Anisotropic chiral Rabi model with a Kerr term: lowest level of a sector

A doublet (σz = ±1, σ₊ = σ₋† = |↑⟩⟨↓|) couples to untruncated oscillators a and b. In units of a's quantum,
H = a†a + b†b + 0.5σz + 0.02a†²a² + 0.2(aσ₊ + a†σ₋) + 1.5(b†σ₊ + bσ₋).
Enclose the lowest energy E among the states that H connects to |0,0,↑⟩ (no quanta in a, none in b).

Bounds, which may include a small safety margin, are rounded outwards (lower ones down, upper ones up). Gaps and misses come from the printed numbers.

bσ₋ annihilates |0,0,↑⟩, and a†σ₋ and b†σ₊ alternately generate |0,0,↑⟩, |1,0,↓⟩, |1,1,↑⟩, |2,1,↓⟩, |2,2,↑⟩, …. In this chain d(n) = ⟨n|H|n⟩ and β(n) = ⟨n−1|H|n⟩², counting sites from 0.
|j,j,↑⟩: d(2j) = j + j + 0.5 + 0.02j(j−1) = 0.02j² + 1.98j + 0.5, β(2j) = 2.25j.
|j+1,j,↓⟩: d(2j+1) = (j+1) + j − 0.5 + 0.02j(j+1) = 0.02j² + 2.02j + 0.5, β(2j+1) = 0.04(j+1).
Thus d = 0.5, 0.5, 2.5, 2.54, 4.54, 4.62, 6.62, 6.74, … and β = 0, 0.04, 2.25, 0.08, 4.5, 0.12, 6.75, 0.16, ….

For any weight q > 0, a link can lower the energy by at most qψ(n)² + (β/q)ψ(n−1)², by a completed square. So H ≥ diag R, with R(n) = d(n) − q(n) − β(n+1)/q(n+1) and q(0) = 0. The weights q(2j) = 2j and q(2j+1) = 0.04(j+1) give
R(2j) = 0.02j² + 1.98j + 0.5 − 2j − 1 = 0.02j² − 0.02j − 0.5,
R(2j+1) = 0.02j² + 2.02j + 0.5 − 0.04(j+1) − 1.125 = 0.02j² + 1.98j − 0.665.
So R = −0.5, −0.665, −0.5, 1.335, −0.46, … and E ≥ R(1) = −0.665.

Now keep sites 0 to 4 exact. For the tail, q(2j) = 2j and q(2j+1) = 0.8(j+1) give
R(2j) = 0.02j² + 1.98j + 0.5 − 2j − 0.05 = 0.02j² − 0.02j + 0.45,
R(2j+1) = 0.02j² + 2.02j + 0.5 − 0.8(j+1) − 1.125 = 0.02j² + 1.22j − 1.425.
Beyond site 4, R(n) ≥ R(6) = 0.57 ≥ x = −0.35, so there the pivots of H − x, eliminated inwards by p(n) = d(n) − x − β(n+1)/p(n+1), are at least q(n). From q(5) = 2.4, rounding down:
p(4): 4.89 − 0.12/2.4 → 4.84
p(3): 2.89 − 4.5/4.84 → 1.96
p(2): 2.85 − 0.08/1.96 → 2.809
p(1): 0.85 − 2.25/2.809 → 0.049
p(0): 0.85 − 0.04/0.049 → 0.033
All are positive, so E ≥ −0.35. The state ψ = (5, −20, 11, −2, 1) has Σψ² = 551 and Σdψ² = 12.5 + 200 + 302.5 + 10.16 + 4.54 = 529.7, and the links subtract 2(100√0.04 + 220√2.25 + 22√0.08 + 2√4.5) ≥ 720.93, so ⟨H⟩ ≤ (529.7 − 720.93)/551 ≤ −0.347.

The coupling lowers the level by S = d(0) − E ≈ 0.849. Each row is a separate certificate, whose pivots keep more digits than the worked ones.
last site kept | lower (pivots) | upper (chain cut there) | gap/S | time
1 | −0.66 | 0.31 | 1.1 | 4 ms
2 | −0.351 | −0.339 | 0.014 | 3 ms
3 | −0.3495 | −0.3457 | 0.0045 | 3 ms
4 | −0.348518 | −0.348475 | 5.1e-5 | 4 ms
5 | −0.3485016 | −0.3484956 | 7.1e-6 | 3 ms
6 | −0.348500608 | −0.348500563 | 5.3e-8 | 4 ms

The bound −0.665 misses by 37% of S, of which 16% is ⟨R⟩ − R(1) and 84% the dropped squares. Uncertified, ⟨a†a⟩ ≈ 0.964, ⟨b†b⟩ ≈ 0.218 and ⟨σz⟩ ≈ −0.492.

Site 0 has the same d as a neighbour, so nondegenerate perturbation theory about it doesn't exist.

With the couplings scaled by λ, new round weights, and the miss and S taken from each row's upper bound:
λ | bound from the least R | E | its miss/S
0.25 | 0.3812 | [0.4061, 0.4062] | 27%
0.5 | 0.100 | [0.217, 0.218] | 42%
1.5 | −1.825 | [−1.035, −1.034] | 52%
2 | −3.42 | [−1.79, −1.78] | 72%
3 | −7.68 | [−3.57, −3.56] | 101%